Exactly solvable pieces for the spin-1/2 Heisenberg model on the diamond-decorated triangular lattice, J = (1, 2/3)

Spins 1/2 sit on the infinite triangular lattice with every bond replaced by a bonded pair of sites, each joined to both its ends. Its 2D cell has seven sites (A, B1 to B6), and B1(1,−1) is B1 shifted by (1,−1) cells. Each cell's 15 bonds form two symmetry classes:
class 1, J₁ = 1: A–B1, A–B1(1,−1), A–B2, A–B2(1,−1), A–B3, A–B3(−1,0), A–B4, A–B4(−1,0), A–B5, A–B5(0,1), A–B6, A–B6(0,1) (making a connected net)
class 2, J₂ = 2/3: B1–B2, B3–B4, B5–B6 (making dimers)
H = Σ J Sᵢ·Sⱼ counts each bond once, with ħ = 1. Bound the ground-state energy per site, e.

Decimal bounds are rounded outwards (lower ones down, upper ones up). Gaps and percentages come from the printed numbers.

Let cₖ be the mean of ⟨S·S⟩ over class k. The classes have 12/7 and 3/7 bonds per site, so e = (12/7)c₁ + (2/7)c₂. An operator inequality on a small piece, averaged over its symmetry copies, constrains c₁ and c₂ in any state. Minimizing e under such constraints gives a lower bound. A piece's sites are numbered as listed, and a sum of spins shares its letter with its quantum number.

Single bonds allow −3/4 ≤ c₁, c₂ ≤ 1/4, so e ≥ −3/2, with the optimum c = (−3/4, −3/4).

Stars.
(a) On the three-arm star {B1, A, B2, A(−1,1)}, K = S₂+S₃+S₄ and T = S₁+K give S₁·K = (1/2)T(T+1) − (1/2)K(K+1) − 3/8, with minimum −5/4 at (K, T) = (3/2, 1) (next −3/4 at (1/2, 0), then 1/4 at (1/2, 1)). Its bonds 1–2, 1–4 (class 1) and 1–3 (class 2) give 2c₁ + c₂ ≥ −5/4, which the last optimum's −9/4 violates.
(b) On the twelve-arm star {A, B1, B2, B3, B4, B5, B6, B3(−1,0), B4(−1,0), B5(0,1), B6(0,1), B1(1,−1), B2(1,−1)}, K = S₂+…+S₁₃ and T = S₁+K give S₁·K = (1/2)T(T+1) − (1/2)K(K+1) − 3/8, with minimum −7/2 at (K, T) = (6, 11/2) (next −3 at (5, 9/2), then −5/2 at (4, 7/2)). Its twelve bonds of class 1 give 12c₁ ≥ −7/2, which the last optimum's −9 violates.
By (a) and (b), e = (2/7)(2c₁ + c₂) + (2/21)(12c₁) ≥ −5/14 − 1/3 = −29/42, now at c = (−7/24, −2/3).

Simplices.
(c) On the triangle {A, B1, B2}, T = S₁+S₂+S₃ gives S₁·S₂ + S₁·S₃ + S₂·S₃ = (1/2)T(T+1) − 9/8, with minimum −3/4 at T = 1/2 (next 3/4 at 3/2). Its bonds 1–2, 1–3 (class 1) and 2–3 (class 2) give 2c₁ + c₂ ≥ −3/4, which the last optimum's −5/4 violates.
By (b) and (c), e = (2/21)(12c₁) + (2/7)(2c₁ + c₂) ≥ −1/3 − 3/14 = −23/42, now at c = (−7/24, −1/6).

Complete multipartite pieces.
(d) On the square {A, A(1,0), B3, B4} (opposite corners first), K = S₁+S₂, L = S₃+S₄ and T = K+L give K·L = (1/2)T(T+1) − (1/2)L(L+1) − (1/2)K(K+1), with minimum −2 at (K, L, T) = (1, 1, 0) (next −1 at (1, 1, 1)). Its four bonds of class 1 give 4c₁ ≥ −2, which the last optimum's −7/6 satisfies.
They gain nothing, as c = (−7/24, −1/6) still satisfies the one inequality kept for these pieces.

Pieces with weighted inner bonds.
(e) On the bow tie {A, B1, B2, B3, B4}, K = S₂+S₃, L = S₄+S₅, M = K+L and T = S₁+M give 2S₁·M + S₄·S₅ + S₂·S₃ = T(T+1) − M(M+1) + (1/2)L(L+1) + (1/2)K(K+1) − 9/4, with minimum −5/2 at (K, L, M, T) = (0, 1, 1, 1/2) and (1, 1, 2, 3/2) (next −3/2 at (0, 0, 0, 1/2) and (1, 1, 1, 1/2)), up to swapping like groups of sites. Its bonds 1–2, 1–3, 1–4, 1–5 (class 1) and 2–3, 4–5 (class 2), counted with their weights, give 8c₁ + 2c₂ ≥ −5/2, which the last optimum's −8/3 violates.
By (b) and (e), e = (1/21)(12c₁) + (1/7)(8c₁ + 2c₂) ≥ −1/6 − 5/14 = −11/21, now at c = (−7/24, −1/12).

Trial states give upper bounds.
Put B1, B2, B3, B4, B5 and B6 down and A up in every cell. Then 12 of 12 and 0 of 3 bonds are antiparallel, so c = (−1/4, 1/4) and e ≤ −5/14 < −0.3571.
On each antiparallel bond, with i up and j down, now apply exp(−2iθ SˣᵢSʸⱼ), and write s = sin θ, u = cos θ. These gates commute, and a partner of spin S shortens a site's mean spin by u^(2S). Summing 2S over a site's partners gives m = 12 (A) and 2 (B1, B2, B3, B4, B5, B6). With g = uᵐ⁻¹, a gated bond's ⟨S·S⟩ is multiplied by gᵢgⱼ + s(gᵢ + gⱼ), and any other's by u^(2S) for each partner that its ends don't share:
  c₁ = −(1/4)u¹² − (1/4)su − (1/4)su¹¹
  c₂ = 1/4
At s = 0.15, c ≈ (−0.28826, 0.25) and e ≤ −0.4227.
Or isolate the braced square {A, A(0,1), B5(0,1), B6(0,1)} and the bonds {B1, B2}, {B3, B4}, {B5, B6}, {B1(0,1), B2(0,1)} and {B3(0,1), B4(0,1)}, repeated by (1,0) and (1,−2). Rotation-averaged ground states make all other bonds vanish. On {A, A(0,1), B5(0,1), B6(0,1)}, K = S₁+S₂, L = S₃+S₄ and T = K+L give K·L + (2/3)S₃·S₄ = (1/2)T(T+1) − (1/6)L(L+1) − (1/2)K(K+1) − 1/2, with minimum −11/6 at (K, L, T) = (1, 1, 0). So e ≤ (−11/6 − 5 × 1/2)/14 = −13/42 < −0.3095.

Each row keeps the pieces above it, except in the last column. Gaps run from the exact fractions above to the −0.4227 of the gated state, relative to its magnitude.
pieces added | inequalities kept for these pieces (the strongest for each left side) | e ≥ | gap | e ≥ from these and single bonds
single bonds | 4 | −1.5000 | 255% | −1.5000
stars | 3 | −0.6905 | 63% | −0.6905
simplices | 1 | −0.5477 | 30% | −0.7858
complete multipartite pieces | 1 | −0.5477 | 30% | −1.0715
pieces with weighted inner bonds | 12 | −0.5239 | 24% | −0.5715
The last column also rests on:
  for simplices, e = (4/7)(−c₂) + (6/7)(2c₁ + c₂) ≥ −1/7 − 9/14 = −11/14
  for complete multipartite pieces, e = (2/7)c₂ + (3/7)(4c₁) ≥ −3/14 − 6/7 = −15/14
  for pieces with weighted inner bonds, e = (1/7)(−c₂) + (3/14)(8c₁ + 2c₂) ≥ −1/28 − 15/28 = −4/7
Of the inequalities kept in all rows together, twelve aren't printed above, as no bound in the table needs them.

So −0.5239 ≤ e ≤ −0.4227. The gated state leaves slack 0.0409 in (b) and 0.6939 in (e). Multiplied by 1/21 and 1/7, that is 2% and 98% of the gap of 0.1012. With e ≤ −0.4227, the inequalities above force −0.292 ≤ c₁ ≤ −0.182; c₂ ≥ −0.386.

Varying J₂ alone needs no new inequality. The bound is then a broken line:
J₂ | optimal c | e ≥
0 to 1 | (−7/24, −1/12) | −1/2 − (1/28)J₂
1 to 2 | (−1/4, −1/4) | −3/7 − (3/28)J₂